Contact forces on a line: energy bounds for AAABC with masses 3 : 2 : 6

Particles on a continuous line, at zero total momentum, have H = Σpᵢ²/2mᵢ − Σgᵢⱼ δ(xᵢ − xⱼ), with ħ = 1, masses m_A = 3, m_B = 2 and m_C = 6, and couplings g_AA = 2, g_AB = 1, g_AC = 1 and g_BC = 1. Like particles are bosons. Bound the bottom E of the spectrum of AAABC, and test its stability.

Bounds given as decimals are rounded outwards (lower ones down, upper ones up), and decimal values of ε down. Percentages come from the printed numbers.

Pairs. If the kinetic energy is shared out as Σaᵢⱼpᵢⱼ², with pᵢⱼ conjugate to xᵢ − xⱼ, each attractive pair contributes at least −g²/4a. With μ the reduced mass, the naive a = 1/(8μ) drops the pairs' overall motion, and Hall and Post's a = (mᵢ + mⱼ)/(2μΣm) does not. Their optimized version also mixes spectators' momenta into each pᵢⱼ (particles are numbered alphabetically). Percentages are gaps to the best upper bound, relative to its size.
The attractive pairs AA, AB, AC and BC get a = (1/12, 5/48, 1/16, 1/12) and E ≥ 3 × (−12) + 3 × (−12/5) + 3 × (−4) − 3 = −291/5 (114%), or a = (2/17, 25/204, 9/68, 8/51) and E ≥ 3 × (−17/2) + 3 × (−51/25) + 3 × (−17/9) − 51/32 ≥ −38.89 (43%). With p₁₂ = (p₁ − p₂)/2, p₁₄ = (p₁ − p₄)/2 + (3/14)(p₂ + p₃) + (5/28)p₅, p₁₅ = (p₁ − p₅)/2 − (1/16)p₄ and p₄₅ = (p₄ − p₅)/2 − (3/13)(p₁ + p₂ + p₃), the shares can be a = (0.17863, 0.11514, 0.093157, 0.12077), rounded down, and E ≥ −33.43 (23%).

Orderings. Cut space into the orderings of the particles, and split each contact's g into shares y and y′ for the two orderings that meet there. In one ordering, give the particles numbers u that step up by y from left to right. Completing the squares |∂ᵢΨ + 2mᵢuᵢΨ|², with Σmu shifted to 0, absorbs those shares and leaves the energy ε = −2[Σmu² − (Σmu)²/Σm], so E ≥ min ε. One choice is y = g/2. Another is Barta's, 2mᵢuᵢ = −∂ᵢ ln ψ for ψ = exp(−Σκᵢⱼ|xᵢ − xⱼ|) with κ = μg, and then ε is ψ's local energy. Mirror images are counted together.
Here κ = 3 (AA), 6/5 (AB), 2 (AC) and 3/2 (BC).
ordering | ε for y = g/2 | 2mu from ψ | its ε
AAABC | −723/17 | −46/5, −16/5, 14/5, 21/10, 15/2 | −22.91
AAACB | −597/17 | −46/5, −16/5, 14/5, 9/2, 51/10 | −25.31
AABAC | −480/17 | −46/5, −16/5, −3/10, 26/5, 15/2 | −25.03
AABCA | −24 | −46/5, −16/5, −3/10, 7/2, 46/5 | −30.97
AACAB | −336/17 | −46/5, −16/5, 1/2, 34/5, 51/10 | −30.05
AACBA | −366/17 | −46/5, −16/5, 1/2, 27/10, 46/5 | −31.77
ABAAC | −552/17 | −46/5, −27/10, −4/5, 26/5, 15/2 | −25.23
ABACA | −264/17 | −46/5, −27/10, −4/5, 7/2, 46/5 | −31.17
ACAAB | −24 | −46/5, −7/2, 4/5, 34/5, 51/10 | −29.45
BAAAC | −744/17 | −51/10, −34/5, −4/5, 26/5, 15/2 | −23.51
Halving is limited by BAAAC, where u = (0, 1/2, 3/2, 5/2, 3) and E ≥ −2[321/4 − (63/2)²/17] = −744/17 (61%). Barta's choice is limited by AACBA, and gives E ≥ −31.77 (17%).

Best shares. Maximizing min ε, with y + y′ ≥ g at each contact, is a convex problem, whose solution is rounded here. The last column compares its multipliers with the orderings' probabilities in the best one-term trial state, each rounded so that they add up to 1.
ordering | y | ε | probability
AAABC | 1, 1, 0.178, 0.212 | −27.28 | 0.080 / 0.093
AAACB | 1, 1, 0.062, 0.788 | −27.29 | 0.145 / 0.153
AABAC | 1, 0.5, 0.822, 0.021 | −27.31 | 0.067 / 0.072
AABCA | 1, 0.459, 0.399, 0.979 | −27.27 | 0.076 / 0.068
AACAB | 1, 0.554, 0.938, 0.269 | −27.30 | 0.140 / 0.127
AACBA | 1, 0.513, 0.601, 0.731 | −27.32 | 0.086 / 0.074
ABAAC | 0.817, 0.5, 1, −0.011 | −27.28 | 0.072 / 0.078
ABACA | 0.779, 0.541, 0.487, 1.011 | −27.28 | 0.080 / 0.073
ACAAB | 1.041, 0.446, 1, 0.221 | −27.28 | 0.133 / 0.127
BAAAC | 0.183, 1, 1, −0.041 | −27.29 | 0.121 / 0.135
So E ≥ −27.32, and with six decimals in y, E ≥ −27.287 (0.35%, 0.1 s).

Upper bounds. The state exp(−Σ c × gap between neighbours) is continuous if each rate c depends only on the two groups that the gap separates, and an ordering then has weight Π1/c, as does its mirror image.
Barta's ψ has c = 46/5 (A|AABC), 51/10 (B|AAAC), 15/2 (C|AAAB), 62/5 (AA|ABC), 119/10 (AB|AAC), 127/10 (AC|AAB) and 48/5 (BC|AAA), and the weighted mean of its unrounded ε gives E ≤ −27.02. Rates (9, 5.2, 8.5, 13, 12, 13, 10) give −27.075, and a sum of six such terms gives −27.191 (6.5 s).

Result. The same method bounds the fragments, whose energies are the break-up thresholds. For the whole cluster, −27.287 ≤ E ≤ −27.191. The thresholds obey E(AAAC) ≥ −19.503, E(AAAB) ≥ −16.629, E(AAA) + E(BC) ≥ −12.750 and E(AABC) ≥ −10.981, and the rest are no lower than the last, so AAABC is stable by at least 7.6.